Is there a gap in a four-state chain with the moves 02 ↔ 11 and 22 ↔ 31?

Each site of an infinite chain has the states |0⟩, |1⟩, |2⟩, |3⟩, and H = Σhᵢ, where hᵢ acts on 2 consecutive sites as P₁ + P₂ + P₃, with orthogonal projectors on
P₁: 3|02⟩ − 2|11⟩
P₂: |22⟩ − 3|31⟩
P₃: |12⟩
Bound Δ, the infimum of the positive spectrum over all finite defects and domain walls between zero-energy states.

All bounds are rounded outwards (lower ones down, upper ones up). The percentage width comes from the printed bounds.

The moves conserve the count N(1) + 2N(2) + 3N(3). Up to period 3, the repeating patterns on which no term acts are 0, 3, 01, 03, 23, 001, 003, 013, 032, 033, 132 and 233.

Upper bounds. H maps a finite defect in such patterns only to other shapes and positions of it, and any positive level among these is at least Δ. A search of thousands of defects for low levels gave these examples:
- …000 22 000…, …000 31 000… and …000 112 000… form a closed class, which stays in place. On it 130H = [[103,−39,−60], [−39,117,0], [−60,0,170]]. Here the lowest level is (130 − 7√130)/130 ≤ 0.3861.
- …333 12 000…, …333 222 000… and …333 231 000… form a closed class, which stays in place. On it 10H = [[19,−3,0], [−3,2,−3], [0,−3,9]]. Here the lowest level is (10 − √91)/10 ≤ 0.04607.
- …333 121 000…, …333 2221 000…, …333 2311 000… and …333 2302 000… form a closed class, which stays in place. On it 130H = [[247,−39,0,0], [−39,26,−39,0], [0,−39,157,−60], [0,0,−60,90]]. Here the lowest level is at most 0.0437865, a root of 1300x⁴ − 5200x³ + 6257x² − 2114x + 81.

On 3 sites, h₁+h₂ splits the strings on which it acts into connected classes:
002 011 (and 6 more with this spectrum): [[9,−6], [−6,4]]/13, eigenvalues 0, 1
012 (and 4 more with this spectrum): 1
021 102 111: [[9,0,−6], [0,9,−6], [−6,−6,8]]/13, eigenvalues 0, 9/13, 17/13
022 031 112: [[103,−39,−60], [−39,117,0], [−60,0,170]]/130, characteristic polynomial (x − 1)(130x² − 260x + 81), eigenvalues 0.386, 1, 1.61
122 131: [[11,−3], [−3,9]]/10, characteristic polynomial 10x² − 20x + 9, eigenvalues (10 − √10)/10, (10 + √10)/10
221 302 311: [[13,0,−39], [0,90,−60], [−39,−60,157]]/130, characteristic polynomial x(65x² − 130x + 47), eigenvalues 0, (65 − 3√130)/65, (65 + 3√130)/65
222 231 312: [[2,−3,−3], [−3,9,0], [−3,0,19]]/10, characteristic polynomial (x − 1)(100x² − 200x + 9), eigenvalues (10 − √91)/10, 1, (10 + √91)/10

Lower bounds. Let εₘ be the least nonzero level of m consecutive terms with open ends. Terms more than 1 apart commute, so their products are ≥ 0, and ‖h‖ ≤ 1. Squaring the block and adding its translates, as Knabe did, then gives Δ ≥ (mεₘ − 1)/(m − 1), which no length below makes positive. More flexibly, a semidefinite program makes Σᵢⱼhᵢhⱼ/(m − |i − j|) − γΣhᵢ/m + Y⊗1 − 1⊗Y ≥ 0 on the block, where Y acts on the excited states of m − 1 terms, within each class of strings that they connect. Over all translates Y cancels and only distant products are missing, so H² ≥ γH and Δ ≥ γ.
m | largest matrix | εₘ ≥ | in the class of | unknowns in Y | γ | seconds
2 | 3 | 0.0460 | 222 | 3 | fails (≈ −0.28) | 0.03
3 | 5 | 0.0437 | 2221 | 33 | 0.0437863 | 0.3
4 | 8 | 0.0437 | 22210 | – | not run | 0.08
5 | 13 | 0.0437 | 032221 | – | not run | 0.3

What mattered at m = 3. Each version of that inequality is limited by a worst block state (uncertified), whose products at distance 0, 1, … add up to about the best γ, in units of its energy. With Y = 0 it has 50, 50, <1% of its energy on successive terms, whereas Y forces equal shares.
version | % of its energy in the leading parts of h | products by distance | γ
Y = 0 | P₂: 51, P₃: 49, the rest: <1 | 1.000, −1.434, ≈0 | none
no products beyond distance 1 | P₂: 48, P₃: 47, P₁: 5 | 1.0000, −0.9584 | 0.0416
full | P₂: 51, P₃: 49, the rest: <1 | 1.0000, −0.9562, ≈0 | 0.0437863

So 0.0437863 ≤ Δ ≤ 0.0437865, a width of under 0.001% of the upper bound.